Casimir bounds for Mn₁₂ as a Möbius ladder with 6 rungs

Sites 1…6, 8, 9, 11, 12 are Mn³⁺ (s = 2); sites 7, 10 are Mn⁴⁺ (s = 3/2). H = Σ J Sᵢ·Sⱼ over 18 bonds (model values, cm⁻¹):
J = 40 on 1–7, 4–10
J = 20 on 1–2, 1–12, 2–3, 3–4, 4–5, 5–6, 6–7, 7–8, 8–9, 9–10, 10–11, 11–12
J = 12 on 2–8, 3–9, 5–11, 6–12
Bound E₀, the lowest of its 1.6×10⁸ energies, by splitting H into solvable pieces.

Bounds are rounded outwards (lower ones down, upper ones up). Gaps, the slack and its shares come from the printed numbers.

If H is a sum of pieces, E₀ is at least the sum of their lowest eigenvalues. S(A) sums the spins on the sites A, so S(A)² = Σ s(s+1) + 2Σ Sᵢ·Sⱼ. Two such spins of sizes a and b, coupled to c (written a ⊗ b → c), have S(A)·S(B) = [c(c+1) − a(a+1) − b(b+1)]/2. Images are under (1 4)(2 3)(5 12)(6 11)(7 10)(8 9).

Minimizing each bond, E₀ ≥ −8×20×2×(2 + 1) − 2×40×(3/2)×(2 + 1) − 4×12×2×(2 + 1) − 4×20×(3/2)×(2 + 1) = −1968. That would need S₂·S(1,3,8) = −3×6 = −18, below its minimum −14.

A star is a site with some of its neighbours. A linear program shares the couplings among stars:
  2 S₂·S(1,3,8) ≥ −2×2×(6 + 1) = −28; likewise S₃·S(2,4,9)
  12 S₅·S(4,6,11) ≥ −12×2×(6 + 1) = −168; likewise S₁₂·S(1,6,11)
  10 S₈·S(2,7,9) ≥ −10×2×(11/2 + 1) = −130; likewise S₉·S(3,8,10)
  10 S₁·S(2,7) ≥ −10×2×(7/2 + 1) = −90; likewise S₄·S(3,10)
  8 S₂·S(1,3) ≥ −8×2×(4 + 1) = −80; likewise S₃·S(2,4)
  8 S₅·S(4,6) ≥ −8×2×(4 + 1) = −80; likewise S₁₂·S(1,11)
  20 S₇·S(1,6) ≥ −20×(3/2)×(4 + 1) = −150; likewise S₁₀·S(4,11)
  10 S₇·S(1,8) ≥ −10×(3/2)×(4 + 1) = −75; likewise S₁₀·S(4,9)
Pairs in several pieces get their full J: 10 + 8 + 2 = 20 on 1–2; 20 + 2×10 = 40 on 1–7; 12 + 8 = 20 on 1–12, 5–6; 2×8 + 2×2 = 20 on 2–3; 10 + 2 = 12 on 2–8; 2×10 = 20 on 7–8, 8–9 (and pairs equivalent by symmetry). So E₀ ≥ −2×28 − 2×168 − 2×130 − 2×90 − 2×80 − 2×80 − 2×150 − 2×75 = −1602. Bicliques such as S(1,6)·S(7,12) gain nothing.

Any state's mean energy bounds E₀ from above. A collinear state with 2, 4, 6, 7, 9, 11 down frustrates 1–12, 6–7 and gives −2×120 − 7×80 − 3×60 − 4×48 + 60 + 80 = −1032. In a coupled state Sᵢ acts as gᵢS(A) (projection theorem), with g = 1 at first. Joining A to B adds the energy K times the product S(A)·S(B), where K = Σ J gᵢgⱼ over the bonds between them:
  Align S(1,8) to 4: g = 1/2.
  Align S(2,9) to 4: g = 1/2.
  Align S(3,10) to 7/2: g = 3/7 for s = 3/2 and 4/7 for s = 2.
  Align S(4,11) to 4: g = 1/2.
  Align S(5,12) to 4: g = 1/2.
  S(1,8) with S₇, 4 ⊗ 3/2 → 5/2: product (8.75 − 20 − 3.75)/2 = −7.5, K = 40×(1/2) + 20×(1/2) = 30, energy −225; g scales by (20 − 7.5)/8.75 = 10/7 and −3/7.
  S(5,12) with S₆, 4 ⊗ 2 → 2: product (6 − 20 − 6)/2 = −10, K = 20×(1/2) + 12×(1/2) = 16, energy −160; g scales by (20 − 10)/6 = 5/3 and −2/3.
  S(1,7,8) with S(2,9), 5/2 ⊗ 4 → 3/2: product (3.75 − 8.75 − 20)/2 = −12.5, K = 2×20×(1/2)×(5/7) + 12×(1/2)×(5/7) = 130/7, energy −1625/7; g scales by (8.75 − 12.5)/3.75 = −1 and 2.
  S(1,2,7,8,9) with S(3,10), 3/2 ⊗ 7/2 → 2: product (6 − 3.75 − 15.75)/2 = −6.75, K = 20×(4/7) + 12×(4/7) + 20×(3/7) = 188/7, energy −1269/7; g scales by (3.75 − 6.75)/6 = −1/2 and 3/2.
  S(1,2,3,7,8,9,10) with S(5,6,12), 2 ⊗ 2 → 4: product (20 − 6 − 6)/2 = 4, K = 20×(5/14)×(5/6) + 20×(−2/3)×(−3/14) = 185/21, energy 740/21; g scales by 1/2 and 1/2.
  S(1,2,3,5…10,12) with S(4,11), 4 ⊗ 4 → 0: product (0 − 20 − 20)/2 = −20, K = 20×(3/7)×(1/2) + 2×20×(5/12)×(1/2) + 12×(5/12)×(1/2) + 40×(9/28)×(1/2) + 20×(9/28)×(1/2) = 520/21, energy −10400/21.
So E₀ ≤ −225 − 160 − 1625/7 − 1269/7 + 740/21 − 10400/21 = −8809/7, with S = 0.

method | certified E₀ | relative gap to −1400.0
18 bonds | ≥ −1968.0 | 41%
+ 48 stars | ≥ −1602.0 | 14%
+ 6 bicliques | ≥ −1602.0 | 14%
+ mixtures of S(A)², S(B)², S(A)·S(B) on pairs, ≤ 6 connected sites, stars or bicliques (0.4 s) | ≥ −1541.5 | 10%
SDP, ⟨O†O⟩ ≥ 0 for O linear in the spins (36 moments, <0.1 s) | ≥ −1828.6 | 31%
SDP, O quadratic (1167 moments, 1 s) | ≥ −1418.4 | 1.3%
collinear | ≤ −1032.0 | 26%
coupled | ≤ −1258.4 | 10%
matrix-product state (80 multiplets kept, S = 0, 2 s) | ≤ −1400.0 | 0

Uncertified ⟨Sᵢ·Sⱼ⟩, averaged over images, in the matrix-product state (coupled state in brackets): −4.13 (−4.38) on 1–2, −3.77 (−3.48) on 1–7, −3.73 (−1.49) on 1–12, −3.98 (−3.86) on 2–3, −4.44 (−4.16) on 2–8, −4.43 (−4.58) on 5–6, −4.53 (−4.58) on 5–11, −2.83 (−1.32) on 6–7, −2.57 (−3.32) on 7–8, −4.83 (−4.46) on 8–9. The last split's slack, −1400 + 1602 = 202, divides among its pieces by how far their means in that state (from unrounded correlations) exceed their minima:
piece | mean | minimum | share with images
20 S₇·S(1,6) | −132 | −150 | 18%
12 S₅·S(4,6,11) | −152.2 | −168 | 16%
8 S₂·S(1,3) | −65 | −80 | 15%
8 S₅·S(4,6) | −65.3 | −80 | 15%
10 S₈·S(2,7,9) | −118.3 | −130 | 12%
10 S₇·S(1,8) | −63.4 | −75 | 11%
10 S₁·S(2,7) | −79 | −90 | 11%
2 S₂·S(1,3,8) | −25.1 | −28 | 3%
Rounding makes the shares total 101%.